From DQ towards DQG, one inequality at a time: 1-methylbutadiene (C₅H₈), (6e, 6o)

The model geometry is Cs, with these bond lengths in Å: C1–C2 1.33; C2–C3 1.44; C3–C4 1.33; C4–C5 1.49; C1–H1 1.08; C1–H2 1.08; C2–H3 1.08; C3–H4 1.08; C4–H5 1.08; C5–H6, C5–H8 1.09; C5–H7 1.09. Angles: C4–C3–C2 124°, C1–C2–C3 124°, C5–C4–C3 125°, H4–C3–C2 116°, H3–C2–C3 116°, H5–C4–C3 120°, H1–C1–C2 122°, H2–C1–C2 122°, H7–C5–C4 111°, H6–C5–C4 110°. Dihedrals: H6–C5–C4–C3 121°, C4–C3–C2–C1 180°, C5–C4–C3–C2 180°, H4–C3–C2–C1 0°, H3–C2–C3–C4 0°, H5–C4–C3–C2 0°, H1–C1–C2–C3 180°, H2–C1–C2–C3 0°, H7–C5–C4–C3 0°. H is the Coulomb Hamiltonian of 6 electrons in the 6 natural orbitals of a ¹A′ CASSCF/6-31G solution, with 16 inner orbitals (15 a′, 1 a″) kept full. This finite model is defined by its integrals in double precision, and its lower bounds say nothing about the continuum.

Orbitals (Cs labels; main atomic weights):
1 (a′): σ(C3–H4); H4 1s 44%, C3 2p 41%
2 (a″): π(C–C); C3 2p 34%, C2 2p 32%, C4 2p 18%
3 (a″): π(C1–C2, C3–C4); C1 2p 35%, C4 2p 30%, C2 2p 17%
4 (a″): π*(C1–C2, C3–C4); C1 2p 33%, C4 2p 32%, C2 2p 19%
5 (a″): π*(C–C); C3 2p 34%, C2 2p 32%, C4 2p 18%
6 (a′): σ*(C3–H4); H4 1s 53%, C3 2p 26%

The determinant Φ with occupations |222000⟩ lies at −193.8856 hartree. E is H's lowest singlet eigenvalue, in millihartree (mEh) from there, and −E will be called the correlation energy. Starting from the DQ lower bound, how much does each short violated inequality of type G buy?

Energy bounds are rounded outwards (lower ones down, upper ones up). The gaps and percentages that follow come from the printed numbers.

⟨H⟩ is linear in the one- and two-electron density matrices (the moments), so its minimum under conditions that every state obeys is a lower bound, here certified in interval arithmetic. The minimizing moments are called the optimum. With annihilators a, occupations n = a†a and their total N, ⟨B†B⟩ ≥ 0 for any linear combination B of monomials aa (D), a†a† (Q) or a†a (G). The moments are spin-invariant, and obey the sum rules ⟨X(N − 6)⟩ = ⟨XS_z⟩ = 0 for X = 1 or a†a.

Full CI (95 ¹A′ functions) gives a state Ψ with the leading weights |222000⟩ 0.899, |211110⟩ 0.036, |220200⟩ 0.035, |022002⟩ 0.0074, |202200⟩ 0.0065, |202020⟩ 0.0063 and occupations 1.981, 1.933, 1.879, 0.124, 0.064, 0.019. Ψ proves E ≤ −78.34 and is numerically exact, so a lower bound's gap to that is its own slack. DQ gives E ≥ −152.6, a gap of 95% of the correlation energy, and DQG gives E ≥ −82.48 (5.3%, in 0.07 s). Each step below finds a few monomials that expose a violation in the last optimum, imposes the condition on all their combinations (a small block of its matrix), and minimizes again. Progress is given as a share of the way from DQ to DQG. Moments are uncertified, and those of the DQ optimum include the occupations 1.925, 1.901, 1.892, 0.108, 0.098, 0.075.

Step 1. The optimum violates G on orbitals 4 [π*(C1–C2, C3–C4)] and 5 [π*(C–C)]. Take B₁ = a†₅↑a₄↓ and B₂ = a†₄↑a₅↓.
rounded mean of | Ψ | DQ
B₁†B₁ = n₄↓(1−n₅↑) = n₄↓ − n₄↓n₅↑ | 0.042 | 0.005
B₂†B₂ = (1−n₄↑)n₅↓ = n₅↓ − n₄↑n₅↓ | 0.013 | 0.000
B₁†B₂ = a†₄↓a₅↑a†₄↑a₅↓ = −a†₄↑a†₄↓a₅↓a₅↑ | −0.019 | −0.033
In the last column B₂ has a mean square of about zero, which by Cauchy–Schwarz leaves no room for such a cross term. For B = B₁ + B₂, ⟨B†B⟩ = 0.005 + 0.000 − 2×0.033 = −0.061, against 0.017 in Ψ. Then E ≥ −151.7, up by 0.9, and 1.3% of the way.

Step 2. The optimum violates G on orbitals 2 [π(C–C)], 3 [π(C1–C2, C3–C4)], 4 [π*(C1–C2, C3–C4)] and 5 [π*(C–C)]. Take B₁ = a†₄↑a₃↑, B₂ = a†₃↓a₄↓ and B₃ = a†₂↑a₅↑.
rounded mean of | Ψ | after step 1
B₁†B₁ = n₃↑(1−n₄↑) = n₃↑ − n₃↑n₄↑ | 0.922 | 0.931
B₂†B₂ = (1−n₃↓)n₄↓ = n₄↓ − n₃↓n₄↓ | 0.044 | 0.066
B₃†B₃ = (1−n₂↑)n₅↑ = n₅↑ − n₂↑n₅↑ | 0.015 | 0.057
B₁†B₂ = a†₃↑a₄↑a†₃↓a₄↓ = a†₃↑a†₃↓a₄↓a₄↑ | −0.181 | −0.233
B₁†B₃ = a†₃↑a₄↑a†₂↑a₅↑ = −a†₂↑a†₃↑a₅↑a₄↑ | 0.023 | 0.221
B₂†B₃ = a†₄↓a₃↓a†₂↑a₅↑ = −a†₂↑a†₄↓a₅↑a₃↓ | −0.006 | 0.000
For B = B₁ + 2B₂ − 2B₃, the last column gives ⟨B†B⟩ = 0.931 + 4×0.066 + 4×0.057 − 4×0.233 − 4×0.221 − 8×0.000 = −0.393, against 0.390 in Ψ. Then E ≥ −149.3, up by 2.4, and 4.7% of the way.

Step 3. The optimum violates G on orbitals 2 [π(C–C)], 3 [π(C1–C2, C3–C4)], 4 [π*(C1–C2, C3–C4)] and 5 [π*(C–C)]. Take B₁ = a†₄↑a₂↑, B₂ = a†₄↓a₂↓ and B₃ = a†₃↑a₅↑.
rounded mean of | Ψ | after step 2
B₁†B₁ = n₂↑(1−n₄↑) = n₂↑ − n₂↑n₄↑ | 0.925 | 0.911
B₂†B₂ = n₂↓(1−n₄↓) = n₂↓ − n₂↓n₄↓ | 0.925 | 0.911
B₃†B₃ = (1−n₃↑)n₅↑ = n₅↑ − n₃↑n₅↑ | 0.019 | 0.042
B₁†B₂ = a†₂↑a₄↑a†₄↓a₂↓ = −a†₂↑a†₄↓a₄↑a₂↓ | 0.005 | 0.003
B₁†B₃ = a†₂↑a₄↑a†₃↑a₅↑ = a†₂↑a†₃↑a₅↑a₄↑ | −0.023 | −0.190
B₂†B₃ = a†₂↓a₄↓a†₃↑a₅↑ = a†₂↓a†₃↑a₅↑a₄↓ | −0.104 | −0.203
For B = B₁ + B₂ + 4B₃, the last column gives ⟨B†B⟩ = 0.911 + 0.911 + 16×0.042 + 2×0.003 − 8×0.190 − 8×0.203 = −0.644, against 1.148 in Ψ. Then E ≥ −145.2, up by 4.1, and 11% of the way.

Step 4. The optimum violates G on orbitals 1 [σ(C3–H4)], 3 [π(C1–C2, C3–C4)], 5 [π*(C–C)] and 6 [σ*(C3–H4)]. Take B₁ = a†₆↓a₁↓, B₂ = a†₅↓a₃↓ and B₃ = a†₁↑a₆↑.
rounded mean of | Ψ | after step 3
B₁†B₁ = n₁↓(1−n₆↓) = n₁↓ − n₁↓n₆↓ | 0.990 | 0.960
B₂†B₂ = n₃↓(1−n₅↓) = n₃↓ − n₃↓n₅↓ | 0.926 | 0.927
B₃†B₃ = (1−n₁↑)n₆↑ = n₆↑ − n₁↑n₆↑ | 0.009 | 0.040
B₁†B₂ = a†₁↓a₆↓a†₅↓a₃↓ = −a†₁↓a†₅↓a₆↓a₃↓ | −0.004 | −0.001
B₁†B₃ = a†₁↓a₆↓a†₁↑a₆↑ = a†₁↑a†₁↓a₆↓a₆↑ | −0.090 | −0.178
B₂†B₃ = a†₃↓a₅↓a†₁↑a₆↑ = −a†₁↑a†₃↓a₆↑a₅↓ | 0.015 | 0.175
For B = B₁ − B₂ + 4B₃, the last column gives ⟨B†B⟩ = 0.960 + 0.927 + 16×0.040 + 2×0.001 − 8×0.178 − 8×0.175 = −0.295, against 1.228 in Ψ. Then E ≥ −142.6, up by 2.6, and 14% of the way.

Step 5. The optimum violates G on orbitals 1 [σ(C3–H4)], 2 [π(C–C)], 3 [π(C1–C2, C3–C4)], 4 [π*(C1–C2, C3–C4)] and 6 [σ*(C3–H4)]. Take B₁ = a†₄↑a₁↓, B₂ = a†₂↑a₆↓ and B₃ = a†₃↑a₆↓.
rounded mean of | Ψ | after step 4
B₁†B₁ = n₁↓(1−n₄↑) = n₁↓ − n₁↓n₄↑ | 0.929 | 0.904
B₂†B₂ = (1−n₂↑)n₆↓ = n₆↓ − n₂↑n₆↓ | 0.001 | 0.032
B₃†B₃ = (1−n₃↑)n₆↓ = n₆↓ − n₃↑n₆↓ | 0.001 | 0.030
B₁†B₂ = a†₁↓a₄↑a†₂↑a₆↓ = a†₁↓a†₂↑a₆↓a₄↑ | −0.014 | −0.169
B₁†B₃ = a†₁↓a₄↑a†₃↑a₆↓ = a†₁↓a†₃↑a₆↓a₄↑ | −0.004 | 0.120
B₂†B₃ = −n₆↓a†₃↑a₂↑ | 0.000 | 0.011
For B = B₁ + 3B₂ − 2B₃, the last column gives ⟨B†B⟩ = 0.904 + 9×0.032 + 4×0.030 − 6×0.169 − 4×0.120 − 12×0.011 = −0.314, against 0.874 in Ψ. Then E ≥ −141.3, up by 1.3, and 16% of the way.

Step 6. The optimum violates G on orbitals 4 [π*(C1–C2, C3–C4)], 5 [π*(C–C)] and 6 [σ*(C3–H4)]. Take B₁ = a†₅↑a₆↓ and B₂ = a†₄↑a₆↓.
rounded mean of | Ψ | after step 5
B₁†B₁ = (1−n₅↑)n₆↓ = n₆↓ − n₅↑n₆↓ | 0.008 | −0.001
B₂†B₂ = (1−n₄↑)n₆↓ = n₆↓ − n₄↑n₆↓ | 0.008 | −0.006
B₁†B₂ = −n₆↓a†₄↑a₅↑ | 0.000 | 0.016
The last column's −0.006 for B₂ is already impossible, and the cross term makes it worse. For B = B₁ − B₂, ⟨B†B⟩ = −0.001 − 0.006 − 2×0.016 = −0.039, against 0.016 in Ψ. Then E ≥ −140.6, up by 0.7, and 17% of the way.

Step 7. The optimum violates G on orbitals 1 [σ(C3–H4)] and 3 [π(C1–C2, C3–C4)]. Take B₁ = a†₁↑a₃↑ and B₂ = a†₁↓a₃↓.
rounded mean of | Ψ | after step 6
B₁†B₁ = (1−n₁↑)n₃↑ = n₃↑ − n₁↑n₃↑ | 0.009 | 0.002
B₂†B₂ = (1−n₁↓)n₃↓ = n₃↓ − n₁↓n₃↓ | 0.009 | 0.002
B₁†B₂ = a†₃↑a₁↑a†₁↓a₃↓ = −a†₁↓a†₃↑a₃↓a₁↑ | 0.000 | −0.013
In the last column the cross term's size exceeds the Cauchy–Schwarz limit √(0.002×0.002) = 0.002. For B = B₁ + B₂, ⟨B†B⟩ = 0.002 + 0.002 − 2×0.013 = −0.022, against 0.018 in Ψ. Then E ≥ −140.5, up by 0.1, and 17% of the way.

Step 8. The optimum violates G on orbitals 1 [σ(C3–H4)], 2 [π(C–C)], 3 [π(C1–C2, C3–C4)], 4 [π*(C1–C2, C3–C4)], 5 [π*(C–C)] and 6 [σ*(C3–H4)]. Take B₁ = a†₁↑a₆↑, B₂ = a†₃↓a₂↓ and B₃ = a†₄↑a₅↑.
rounded mean of | Ψ | after step 7
B₁†B₁ = (1−n₁↑)n₆↑ = n₆↑ − n₁↑n₆↑ | 0.009 | 0.040
B₂†B₂ = n₂↓(1−n₃↓) = n₂↓ − n₂↓n₃↓ | 0.058 | 0.027
B₃†B₃ = (1−n₄↑)n₅↑ = n₅↑ − n₄↑n₅↑ | 0.030 | 0.007
B₁†B₂ = a†₆↑a₁↑a†₃↓a₂↓ = −a†₃↓a†₆↑a₂↓a₁↑ | 0.000 | −0.023
B₁†B₃ = a†₆↑a₁↑a†₄↑a₅↑ = −a†₄↑a†₆↑a₅↑a₁↑ | 0.000 | −0.019
B₂†B₃ = a†₂↓a₃↓a†₄↑a₅↑ = a†₂↓a†₄↑a₅↑a₃↓ | −0.028 | −0.010
For B = B₁ + B₂ + B₃, the last column gives ⟨B†B⟩ = 0.040 + 0.027 + 0.007 − 2×0.023 − 2×0.019 − 2×0.010 = −0.030, against 0.041 in Ψ. Then E ≥ −140.2, up by 0.3, and 18% of the way.

Step 9. The optimum violates G on orbitals 1 [σ(C3–H4)], 2 [π(C–C)], 3 [π(C1–C2, C3–C4)], 4 [π*(C1–C2, C3–C4)], 5 [π*(C–C)] and 6 [σ*(C3–H4)]. Take B₁ = a†₄↑a₂↑, B₂ = a†₃↓a₅↓ and B₃ = a†₁↑a₆↑.
rounded mean of | Ψ | after step 8
B₁†B₁ = n₂↑(1−n₄↑) = n₂↑ − n₂↑n₄↑ | 0.925 | 0.918
B₂†B₂ = (1−n₃↓)n₅↓ = n₅↓ − n₃↓n₅↓ | 0.019 | 0.055
B₃†B₃ = (1−n₁↑)n₆↑ = n₆↑ − n₁↑n₆↑ | 0.009 | 0.040
B₁†B₂ = a†₂↑a₄↑a†₃↓a₅↓ = a†₂↑a†₃↓a₅↓a₄↑ | −0.104 | −0.169
B₁†B₃ = a†₂↑a₄↑a†₁↑a₆↑ = −a†₁↑a†₂↑a₆↑a₄↑ | 0.006 | 0.147
B₂†B₃ = a†₅↓a₃↓a†₁↑a₆↑ = −a†₁↑a†₅↓a₆↑a₃↓ | −0.002 | 0.010
For B = B₁ + 3B₂ − 3B₃, the last column gives ⟨B†B⟩ = 0.918 + 9×0.055 + 9×0.040 − 6×0.169 − 6×0.147 − 18×0.010 = −0.303, against 0.553 in Ψ. Then E ≥ −139.6, up by 0.6, and 19% of the way.

Step 10. The optimum violates G on orbitals 1 [σ(C3–H4)], 2 [π(C–C)], 3 [π(C1–C2, C3–C4)] and 6 [σ*(C3–H4)]. Take B₁ = a†₆↓a₁↓, B₂ = a†₁↑a₆↑ and B₃ = a†₂↓a₃↓.
rounded mean of | Ψ | after step 9
B₁†B₁ = n₁↓(1−n₆↓) = n₁↓ − n₁↓n₆↓ | 0.990 | 0.959
B₂†B₂ = (1−n₁↑)n₆↑ = n₆↑ − n₁↑n₆↑ | 0.009 | 0.041
B₃†B₃ = (1−n₂↓)n₃↓ = n₃↓ − n₂↓n₃↓ | 0.031 | 0.010
B₁†B₂ = a†₁↓a₆↓a†₁↑a₆↑ = a†₁↑a†₁↓a₆↓a₆↑ | −0.090 | −0.162
B₁†B₃ = a†₁↓a₆↓a†₂↓a₃↓ = −a†₁↓a†₂↓a₆↓a₃↓ | 0.000 | −0.025
B₂†B₃ = a†₆↑a₁↑a†₂↓a₃↓ = −a†₂↓a†₆↑a₃↓a₁↑ | 0.000 | −0.018
For B = B₁ + 4B₂ + 4B₃, the last column gives ⟨B†B⟩ = 0.959 + 16×0.041 + 16×0.010 − 8×0.162 − 8×0.025 − 32×0.018 = −0.297, against 0.910 in Ψ. Then E ≥ −139.4, up by 0.2, and 19% of the way.

Some later steps, taken in the same way:
step | type | the block's lowest eigenvalue | E ≥ | of the way | gap over −E
15 | G | −0.0043 | −138.9 | 20% | 77%
20 | G | −0.011 | −137.9 | 21% | 76%
30 | G | −0.0028 | −136.9 | 22% | 75%
40 | G | −0.00097 | −136.7 | 23% | 74%

At step 10, withdrawing the block of step 1, 2, 3, 4, 5, 6, 7, 8, 9 or 10 would cost under 0.1, 0.9, 1.6, 4.0, 1.3, 1.3, under 0.1, 0.8, 0.7 or 0.2 mEh. After step 40, the whole matrix still has an eigenvalue of −0.35 in G.